The magnetization curve of the spin-(½, 1, 1) Heisenberg diamond chain

Each cell n ∈ ℤ has spins aₙ, bₙ and cₙ of lengths ½, 1 and 1 (ħ = 1), and

H = H₀ − h Sᶻ_total, with H₀ = Σₙ [aₙ·bₙ + aₙ·cₙ + bₙ·aₙ₊₁ + cₙ·aₙ₊₁ + 2 bₙ·cₙ].

Bound M, the ground state's Sᶻ per cell, for h ≥ 0.

Bounds on energies, M and h are rounded outwards (lower ones down, upper ones up).

Let e(h) be the ground-state energy per cell. At h = 2.8, the translates of

K = a₁·b₁ + a₁·c₁ + b₁·a₂ + c₁·a₂ + 2 b₁·c₁ − 1.4 aᶻ₁ − 1.4 aᶻ₂ − 2.8 bᶻ₁ − 2.8 cᶻ₁

add up to H. The lowest sectors of K begin at −4.802 for total Sᶻ = 0 (10 states), −5.4 for 1 (8), −5.2 for 2 (4) and −3 for 3 (1). So e(2.8) ≥ −5.4.

Below, L ≤ e comes in the same way from clusters of up to seven spins, with the best added operator that cancels between translates. A matrix-product state with ⟨H₀⟩ ≤ ε and magnetization m (both rounded safely) gives e ≤ U = ε − hm, rounded up. Reversing all spins shows that M ≥ 0 for h > 0. A ground state at h is a trial state at h′, so (h′ − h)M ≤ U(h) − L(h′), and the best h′ on each side gives the last column. A cluster certificate proves M = 2.5 for h > 5.001.

h | ε | m | U | L | proved M
0 | −3.99999 | 0.5 | −3.99999 | −4.00001 | within ±0.51
0.4 | −3.99999 | 0.5 | −4.19999 | −4.20001 | 0.49995 to 0.50001
0.8 | −3.99999 | 0.5 | −4.39999 | −4.40001 | 0.49997 to 0.50001
1.2 | −3.99999 | 0.5 | −4.59999 | −4.60001 | 0.49998 to 0.50001
1.6 | −3.99999 | 0.5 | −4.79999 | −4.80001 | 0.49998 to 0.50001
2 | −3.99999 | 0.5 | −4.99999 | −5.00001 | 0.49999 to 0.50002
2.4 | −3.99999 | 0.5 | −5.19999 | −5.20001 | 0.49999 to 0.50003
2.8 | −3.99999 | 0.5 | −5.39999 | −5.4 | 0.49 to 1.01
3.2 | −0.99999 | 1.5 | −5.79999 | −5.80001 | 0.99 to 1.51
3.6 | −0.99999 | 1.5 | −6.39999 | −6.40001 | 1.49995 to 1.50002
4 | −0.99999 | 1.5 | −6.99999 | −7.00001 | 1.49997 to 1.50003
4.4 | −0.99999 | 1.5 | −7.59999 | −7.60001 | 1.49998 to 1.50005
4.8 | −0.99999 | 1.5 | −8.19999 | −8.20001 | 1.49 to 2.01
5.2 | 4 | 2.5 | −9 | −9 | 2.5

The trial energy −3.99999 − 0.5h exceeds L(0) by at most 0.00002 and L(2.8) by at most 0.00001, so 0.5 − 0.00002/h ≤ M ≤ 0.5 + 0.00001/(2.8 − h) in between. For 0.7 ≤ h ≤ 2.1, this keeps M within 0.49997 to 0.50002, where 1/2 is 1/5 of saturation. The trial state at h = 0 has, averaged over n, ⟨aᶻₙ⟩ = 0.500, ⟨bᶻₙ⟩ = 0.000, ⟨cᶻₙ⟩ = 0.000, ⟨aₙ·bₙ⟩ = 0.000, ⟨aₙ·cₙ⟩ = 0.000, ⟨bₙ·aₙ₊₁⟩ = 0.000, ⟨cₙ·aₙ₊₁⟩ = 0.000 and ⟨bₙ·cₙ⟩ = −2.000.

The trial energy −0.99999 − 1.5h exceeds L(3.2) by at most 0.00002 and L(4.8) by at most 0.00002, so 1.5 − 0.00002/(h − 3.2) ≤ M ≤ 1.5 + 0.00002/(4.8 − h) in between. For 3.6 ≤ h ≤ 4.4, this keeps M within 1.49995 to 1.50005, where 3/2 is 3/5 of saturation. The trial state at h = 3.2 has, averaged over n, ⟨aᶻₙ⟩ = 0.500, ⟨bᶻₙ⟩ = 0.500, ⟨cᶻₙ⟩ = 0.500, ⟨aₙ·bₙ⟩ = 0.250, ⟨aₙ·cₙ⟩ = 0.250, ⟨bₙ·aₙ₊₁⟩ = 0.250, ⟨cₙ·aₙ₊₁⟩ = 0.250 and ⟨bₙ·cₙ⟩ = −1.000.

At h = 1.6, the rows 0 and 2.8 give (−4.00001 + 4.79999)/1.6 ≤ M ≤ (−4.79999 + 5.4)/1.2.

The rounded table can't prove an exactly flat plateau, but it limits how wide one can be. A state of magnetization M has ⟨H₀⟩ ≥ L + hM for every row of the first table. To be a ground state it must lie at or below every trial energy, which is possible only between the fields listed here for chosen values of M, and in any case not beyond the saturation bound 5.001.

M | ⟨H₀⟩ ≥ | lowest h | highest h
1/2 | −4 | 0 | (−0.99999 + 4)/(1.5 − 0.5) ≤ 3.01
3/2 | −1.00001 | (−1.00001 + 3.99999)/(1.5 − 0.5) ≥ 2.99 | (4 + 1.00001)/(2.5 − 1.5) ≤ 5.01